Rydberg blockade on an 8-site fragment of the body-centred cubic lattice, at detuning Δ = 1

Among 8 atoms, the blockaded pairs are 1–2, 1–4, 1–5, 2–6, 2–7, 3–7, 4–6, 5–6, 5–7, 7–8. No such pair may be doubly excited. In units of half the Rabi frequency, H = −Σ σˣᵢ − Δk on the allowed configurations, where k counts excited atoms and Δ = 1. Bound the lowest energy E₀.

Bounds, including those on Hψ/ψ, ⟨k⟩ and the cliques' levels, are rounded outwards (lower ones down, upper ones up). Widths come from the printed bounds.

Keeping the blockade only inside the cliques {1,5}, {2}, {3,7}, {4,6}, {8} enlarges the space, which can only lower the energy. Each clique is then a superatom whose drive grows as √size, with lowest level −(1 + √(1 + 4×2))/2 = −2 and −(1 + √(1 + 4×1))/2 > −1.619, so E₀ ≥ −3×2 − 2×1.619 = −9.238.

Off-diagonal elements are ≤ 0, so E₀ ≥ min Hψ/ψ for any ψ > 0 (Barta). The N(k) configurations with k excitations leave at most F(k) atoms free to be excited. Take ψ = 1.13ᵏ. Then Hψ/ψ (last column) is lowest for an excited set that leaves the most free:
k | N | such a set | its free atoms | F | −k/1.13 − k − 1.13F ≥
0 | 1 | {} | {1…8} | 8 | −9.04
1 | 8 | {3} | {1,2,4,5,6,8} | 6 | −8.67
2 | 18 | {3,8} | {1,2,4,5,6} | 5 | −9.42
3 | 15 | {2,3,4} | {5,8} | 2 | −7.92
4 | 6 | {2,3,4,5} | {8} | 1 | −8.67
5 | 1 | {2,3,4,5,8} | {} | 0 | −9.43
So this ψ gives E₀ ≥ −9.43. From above, ψ = 1.8ᵏ weights the rows by N×3.24ᵏ ≈ 1, 25.9, 189, 510, 661, 357. The unrounded weights give ⟨k⟩ ≥ 3.648, so E₀ ≤ −(1 + 2/1.8)⟨k⟩ ≤ −7.70.

Now let ψ be any function of k. Barta gives E₀ ≥ −8.61 if every ratio r(k) = ψ(k+1)/ψ(k) has F(k)r(k) ≤ 8.61 − k − k/r(k−1). Rounding each down:
  r(0) = 8.61/8 → 1.076
  r(1) = (8.61 − 1 − 1/1.076)/6 → 1.113
  r(2) = (8.61 − 2 − 2/1.113)/5 → 0.962
  r(3) = (8.61 − 3 − 3/0.962)/2 → 1.245
  r(4) = (8.61 − 4 − 4/1.245)/1 → 1.397
and finally 8.61 − 5 − 5/1.397 ≈ 0.031 ≥ 0. This is a tridiagonal eigenproblem with squared off-diagonals (k+1)F(k) = 8, 12, 15, 8, 5. Rayleigh's upper bound replaces F(k) by its mean (k+1)N(k+1)/N(k), giving 8, 2²×18/8 ≈ 9.00, 3²×15/18 ≈ 7.50, 4²×6/15 ≈ 6.40, 5²×1/6 ≈ 4.17.

Or each excited atom brings its own factor:
atoms | neighbours | factor | true occupation ≈
3, 8 | 3: {7} | 1.47 | 0.72
4 | 4: {1,6} | 1.34 | 0.71
1, 6 | 1: {2,4,5} | 0.62 | 0.004
2, 5 | 2: {1,6,7} | 1.34 | 0.71
7 | 7: {2,3,5,8} | 0.42 | 0.0003
Of the 49 configurations, none is worse than the first of these three:
  {3,8} excited, {1,2,4,5,6} free: −2 − 2/1.47 − 2×0.62 − 3×1.34 ≥ −8.621
  none excited, all free: −2×0.62 − 3×1.34 − 2×1.47 − 0.42 ≥ −8.620
  {1,6,7} excited, none free: −3 − 2/0.62 − 1/0.42 ≥ −8.607
So E₀ ≥ −8.621, against −9.43 with one factor.

Barta's and Rayleigh's bounds, each optimized separately, with parameters counted after symmetry and widths relative to the 3.1072 that driving provably gains below −5:
  ψ(k), from the two tridiagonal eigenvalues (5 parameters): [−8.6055, −7.7249], 28%
  a factor per excited atom (5 parameters): [−8.6054, −8.1044], 16%
  × a function of k (9 parameters): [−8.3542, −8.1049], 8.0%
  × a factor per free atom (13 parameters): [−8.1282, −8.1071], 0.68%
  × second-neighbour pair factors (18 parameters): [−8.1101, −8.1071], 0.097%
  eigenvector (all 49 configurations): [−8.1073, −8.1072]

Elsewhere ψ(k) gives [−1.81, −1.69] at Δ = −4, [−5.98, −4.93] at Δ = 0, [−12.22, −11.75] at Δ = 2 and [−100.25, −100.20] at Δ = 20. For large Δ the ends approach −5Δ − 5/Δ and −5Δ − 4.17/Δ.